Glauber dynamics of the Ising ferromagnet on the cubic lattice with a site on every edge

Every site of the cubic lattice with a site on every edge (each corner site has 6 neighbours; each edge site has 2 neighbours) has a spin + or −. A configuration's weight has a factor 5/3 per bond with equal spins. At rate 1 each site is redrawn given the rest. Bound the generator's least nonzero decay rate Δ, for all large periodic systems whose sides are multiples of 6 cells.

All bounds and ranges are rounded outwards (lower limits down, upper ones up). The percentage width comes from the printed bounds.

Dobrushin's bound. A one-site difference between two coupled copies heals at rate 1. It spreads to a neighbour no faster than its influence, the total variation by which it changes that neighbour's law. So Δ ≥ 1 − Σ influence. Throughout, outside neighbours are treated as independent, even if shared or adjacent, which only adds cases. A site's law, as one neighbour (the partner) changes, with one row for each value of its odds:
other neighbours | odds +:− without the partner | P(+) if the partner is +, − | influence (decimals rounded up)
corner site:
+++++ | 3125:243 | 15625/16354, 625/706 | 0.0702
++++− | 125:27 | 625/706, 25/34 | 900/6001
+++−− | 5:3 | 25/34, 1/2 | 4/17
++−−− | 3:5 | 1/2, 9/34 | 4/17
+−−−− | 27:125 | 9/34, 81/706 | 900/6001
−−−−− | 243:3125 | 81/706, 729/16354 | 0.0702
edge site:
+ | 5:3 | 25/34, 1/2 | 4/17
− | 3:5 | 1/2, 9/34 | 4/17
Here weighting corner and edge sites 7:4 multiplies each term by the neighbour's weight over the site's, and 1 − max((24/7)·4/17, (7/2)·4/17) gives Δ ≥ 3/17.

Pairs. Minus the generator is a sum H of projectors hₓ = 1 − (conditional average over site x), which commute unless adjacent, so H² ≥ H + Σ{h,h′} over bonds. Also {h,h′} ≥ −c(th + h′/t) for any t > 0, with c the two sites' maximal correlation given the rest. The largest distinct values:
their odds without each other | joint weights | c²
5:3, 5:3 | [[25,9], [9,9]] | 144²/(34·18·34·18) = 16/289
So the largest c equals the largest influence, and this gains nothing on Dobrushin.

The coefficient of h may depend on the other sites, which h leaves alone. An exact check shows {h,h′} + ah + a′h′ ≥ 0 with these a, listed by the site's odds without its partner, for partner +, −:
corner site: 3125:243 → 0.131, 0.01; 125:27 → 0.155, 0.064; 5:3 → 0.164, 0.131; 3:5 → 0.131, 0.164; 27:125 → 0.064, 0.155; 243:3125 → 0.01, 0.131
edge site: 5:3 → 0.391, 0.391; 3:5 → 0.391, 0.391
Over its bonds, a site's a add up, for example, to 0.01 + 5·0.155 = 0.785 amid +++++− (corner); 2·0.064 + 4·0.164 = 0.784 amid ++++−− (corner); 3·0.131 + 3·0.131 = 0.786 amid +++−−− (corner); 4·0.164 + 2·0.064 = 0.784 amid ++−−−− (corner); 2·0.391 = 0.782 amid ++ (edge); 0.391 + 0.391 = 0.782 amid +− (edge); 2·0.391 = 0.782 amid −− (edge). The largest possible sum is 0.786, so Δ ≥ 0.214.

Clusters. A semidefinite program shares the products in H² among the bonds and the connected sets of k sites, so that each set's Σb{h,h′} + Σah is ≥ 0 for every boundary. Then Δ ≥ 1 − Σa, summed over the sets that contain a site.
k | shapes | boundary cases | Δ ≥ (each a constant) | Δ ≥ (each a depends on the neighbours) | unknowns in the latter | seconds
2 | 1 | 12 | 0.184 | 0.218 | 16 | 0.02
3 | 2 | 48 | 0.184 | 0.238 | 54 | 0.1
4 | 2 | 88 | 0.210 | 0.248 | 84 | 0.6
5 | 4 | 259 | 0.225 | 0.253 | 158 | 9
Without the positive products of non-neighbours, k = 5 gives 0.235.

Upper bound. Δ ≤ ⟨H²⟩/⟨H⟩ for any test function. Take Σεₓuₓ, with u = 1, −1 on +, − and ε of one sign, of size 2:1 on corner and edge sites. With dₓ = hₓuₓ, the ratio is 1 + 2Σ_bonds Re(ε*ε′)⟨dd′⟩/Σ_sites |ε|²⟨d²⟩. Each average lies between its extremes over all boundary conditions of a surrounding patch:
patch | ⟨d²⟩ corner | ⟨d²⟩ edge | ⟨dd′⟩ | Δ ≤
8 sites (0.02 s) | 0.644 to 0.721 | 0.854 to 0.912 | −0.17 to −0.151 | 0.356
10 sites (0.02 s) | 0.65 to 0.72 | 0.858 to 0.907 | −0.17 to −0.152 | 0.349
14 sites (0.04 s) | 0.659 to 0.718 | 0.872 to 0.893 | −0.169 to −0.154 | 0.335
20 sites (0.7 s) | 0.67 to 0.716 | 0.874 to 0.891 | −0.169 to −0.157 | 0.320
Per cell, the last is 1 + (−24·0.157)/(4·0.716 + 3·0.891). So 0.253 ≤ Δ ≤ 0.320, a width of 21% of the upper bound.